Saturation field of competing exchange on a modulated body-centred cubic lattice, J = (0.6, −2, 1, 0.8)

Spins 1/2 sit on an infinite body-centred cubic lattice with a periodic pattern of couplings. Its 3D cell has four sites (A1 to A4), and A3(1,0,0) is A3 shifted by (1,0,0) cells. Each cell's 16 bonds form four symmetry classes:
class 1, J₁ = 0.6: A1–A2, A1–A3(1,0,0), A2–A4, A3–A4(1,0,0) (making chains)
class 2, J₂ = −2: A1–A2(1,0,0), A1–A3, A2–A4(1,0,0), A3–A4 (making chains)
class 3, J₃ = 1: A1–A2(1,0,1), A1–A3(0,−1,0), A2–A4(1,−1,0), A3–A4(0,0,1) (making chains)
class 4, J₄ = 0.8: A1–A2(0,0,1), A1–A3(1,−1,0), A2–A4(0,−1,0), A3–A4(1,0,1) (making chains)
H = Σ J Sᵢ·Sⱼ − h Σ Sᶻᵢ counts each bond once, with ħ = 1. Bound h*, the least h at which the fully polarized state is a ground state.

Bounds are rounded outwards (lower ones down, upper ones up), and a tiny safety margin can shift even round values. Gaps come from the printed bounds.

Let p₁, p₂, p₃, p₄ average the singlet projector Π = 1/4 − S·S by class, and n average ν = 1/2 − Sᶻ. A cell's energy exceeds the polarized state's by −2.4 p₁ + 8p₂ − 4p₃ − 3.2 p₄ + 4hn. Since 0 ≤ Πᵢⱼ ≤ νᵢ + νⱼ, and the antiferromagnetic couplings sum to 4.8 at A1, h* ≤ 4.8.

Give a magnon, or one flipped spin, the amplitudes u = 1, 1, 1, 1 on A1, A2, A3, A4, changing sign with each step along the second or third axis. A bond's Π is then (Δu)²/2, and by class Σ(Δu)² is 0, 0, 4 × 2² = 16 and 4 × 2² = 16. So h* ≥ (16 + 0.8 × 16)/(2 × 4) = 18/5 = 3.6.

A search for compact bound states of two, three or four magnons found none that beats one magnon.

Spread the coefficients of −2.4 p₁ + 8p₂ − 4p₃ − 3.2 p₄ + 4hn over a cluster to make an operator W, perhaps with added terms whose weights cancel over equivalent places. If W ≥ 0, then summing its symmetry copies shows that no state lies below the polarized one, so h* ≤ h. Here are two of 36 clusters tried with tuned weights, each the best trade-off of bound and simplicity in its size range:
I, a class-1 bond with four of its 14 neighbours: A1, A2, A3(0,−1,0), A4(1,−1,0), A1(−1,0,0), A2(1,0,0)
II, a square with four of its 20 neighbours: A1, A2, A4(1,−1,0), A3(0,−1,0), A1(−1,0,0), A2(1,0,0), A4(0,−1,0), A3(1,−1,0)
The table has the best h at which a search by Newton's method certified each, to 0.001, with the number of free weights in brackets.
cluster | sites | equal weights | tuned weights | added pair terms | added three-site terms | gap relative to 3.600 | seconds
I | 6 | 4.992 | 3.604 (3) | 3.604 (5) | 3.604 (9) | 0.11% | 0.8
II | 8 | 5.418 | 3.604 (1) | 3.601 (3) | 3.601 (7) | 0.028% | 2

At h = 3.61, number the sites of I from 1 to 6 and share out these weights evenly:
Π, class 1, total −2.4: −1.2 over 1–2; −1.2 over 3–4
Π, class 2, total 8: 8 over 1–6, 2–5
Π, class 3, total −4: −4 over 1–3, 2–4
Π, class 4, total −3.2: −3.2 over 3–5, 4–6
ν, total 14.44: 4.2 over 1, 2; 7.3 over 3, 4; 2.94 over 5, 6
With 1 to 6 flipped spins, W's lowest levels are 0.0044, 0.32, 1.4, 2.7, 7.5, 14. Interval Cholesky factorization proves W ≥ 0.0044 outside the polarized state, where it vanishes, so h* ≤ 3.61. The table's 3.604 comes from a separate certificate at that h, with the weights tuned to seven decimals.

The best upper bound is the table's entry for II with added pair terms, whose certificate isn't printed. So 3.600 ≤ h* ≤ 3.601. The two sides are only 0.001 apart.